Anharmonic zero-point energy of ClSI

In dimensionless normal coordinates q ∈ ℝ³, without rotational and Coriolis terms, model ClSI by H = Σωᵢ(pᵢ² + qᵢ²)/2 + V₃ + V₄ + 0.004Σqᵢ⁶, with pᵢ = −i∂ᵢ. In cm⁻¹, ω₁ = 491 (S–Cl stretch), ω₂ = 349 (S–I stretch) and ω₃ = 142 (bend), and

V₃ = −26q₁³ + 5.8(q₁²q₂ + q₁q₂²) − 3.6q₁²q₃ − 8.3q₁q₂q₃ + 4.6q₁q₃² − 14q₂³ − 7.8q₂²q₃ − 2q₃³,
V₄ = 1.8q₁⁴ − q₁²q₂² − 1.6q₁²q₃² + 0.79q₂⁴ − 0.056q₂²q₃² + 0.14q₃⁴.

These are the leading terms, rounded, of a fit to B3LYP/def2-TZVPP gradients, and the sextic wall is added by hand. Bound the lowest eigenvalue E. All claims are about this model, not about experiment.

Bounds, including any figure marked "at least", are rounded outwards (lower ones down, upper ones up), and the threshold for t is rounded up. Widths and percentages come from the printed numbers.

The wall is needed. Without it, the potential along q = t(1, 0, 2) is 529.5t² − 30.8t³ − 2.36t⁴, negative beyond t = 9.82, so a wave packet moved out there has arbitrarily low energy.

The harmonic ground state has energy 491, plus ¾(1.8 + 0.79 + 0.14) + ¼(−1 − 1.6 − 0.056) = 1.3835 from V₄ and 0.0225 from the wall. So E ≤ 492.406. At second order, V₃'s mean slopes lower this by 33.8²/982 + 18.1²/698 + 8.7²/284 = 1.899, and its three-quantum states by 0.542 (0.344 from q₁³). The result, 489.965, is no bound.

For polynomials Wᵢ(q), ‖(∂ᵢ + Wᵢ)ψ‖² ≥ 0 says that pᵢ² ≥ ∂ᵢWᵢ − Wᵢ². So E ≥ L if the potential plus Σωᵢ(∂ᵢWᵢ − Wᵢ²)/2 − L is a sum of squares. A semidefinite program finds W and a Gram matrix of size 20, which are then made exact and checked. The slack is the distance from L to the best upper bound, 489.989, relative to the 2.42 by which the harmonic state lies above that.

terms in Wᵢ | coefficients | L | slack | time
linear | 12 | 368.7 | 5010% | 100 ms
linear, and qᵢ², qᵢ³ | 18 | 476.1 | 574% | 100 ms
any quadratic (without qᵢ³) | 30 | 481.6 | 347% | 100 ms
cubic in qᵢ and one other mode | 48 | 486.8 | 132% | 100 ms
any cubic | 60 | 489.85 | 5.7% | 200 ms

Ritz's method gives E ≤ 490.520 with up to 2 quanta (10 states), 489.990 with up to 4 quanta (35 states) and 489.989 with up to 6 quanta (84 states). Up to 14 quanta change none of these digits.

The last certificate's largest terms are

W₁ ≈ 0.999q₁ − 0.053q₁² − 0.048 − 0.008q₂q₃ + 0.006q₁q₂
W₂ ≈ q₂ − 0.04q₂² − 0.036 − 0.017q₂q₃ − 0.009q₁q₃
W₃ ≈ q₃ − 0.043 − 0.014q₃² − 0.013q₂² + 0.012q₁q₃

To first order, −26q₁³ calls for 3·(−26)/1473 = −0.053 as the coefficient of q₁² in W₁; the optimum has −0.053. The dual program is a relaxation: it minimizes the energy over moments of q that obey just these inequalities. The next table gives the fall in L when one Wᵢ alone is kept linear, and uncertified moments for linear W / cubic W / the best Ritz state.

mode | loss | ⟨q⟩ | ⟨q²⟩ | ⟨q⁴⟩
1 (491) | 48 | 0.029 / 0.069 / 0.069 | 0.698 / 0.509 / 0.509 | 50.54 / 0.61 / 0.79
2 (349) | 29 | 0.025 / 0.052 / 0.052 | 0.652 / 0.505 / 0.505 | 36.09 / 0.72 / 0.77
3 (142) | 2.5 | 0.057 / 0.062 / 0.062 | 0.799 / 0.506 / 0.506 | 55.69 / 0.77 / 0.77

Of the first row's slack, the second row (one-mode terms) removes 89%, and the fourth (those and pairs of modes) 97%. For this model of ClSI, 489.85 ≤ E ≤ 489.989, a width of 0.028% of E. The harmonic value 491 is too high by at least 1.0, and the second-order one is not excluded. With the wall raised from 0.004, the same methods give [489.950, 490.036] (width 0.086) at 0.012 and [490.07, 490.21] (width 0.14) at 0.04.

Gaps and ratios use the printed bounds unless stated. Intermediate decimals and uncertified values are each rounded from full precision. The final lower bound is the row 'any cubic', and needs its whole certificate, not just the terms printed.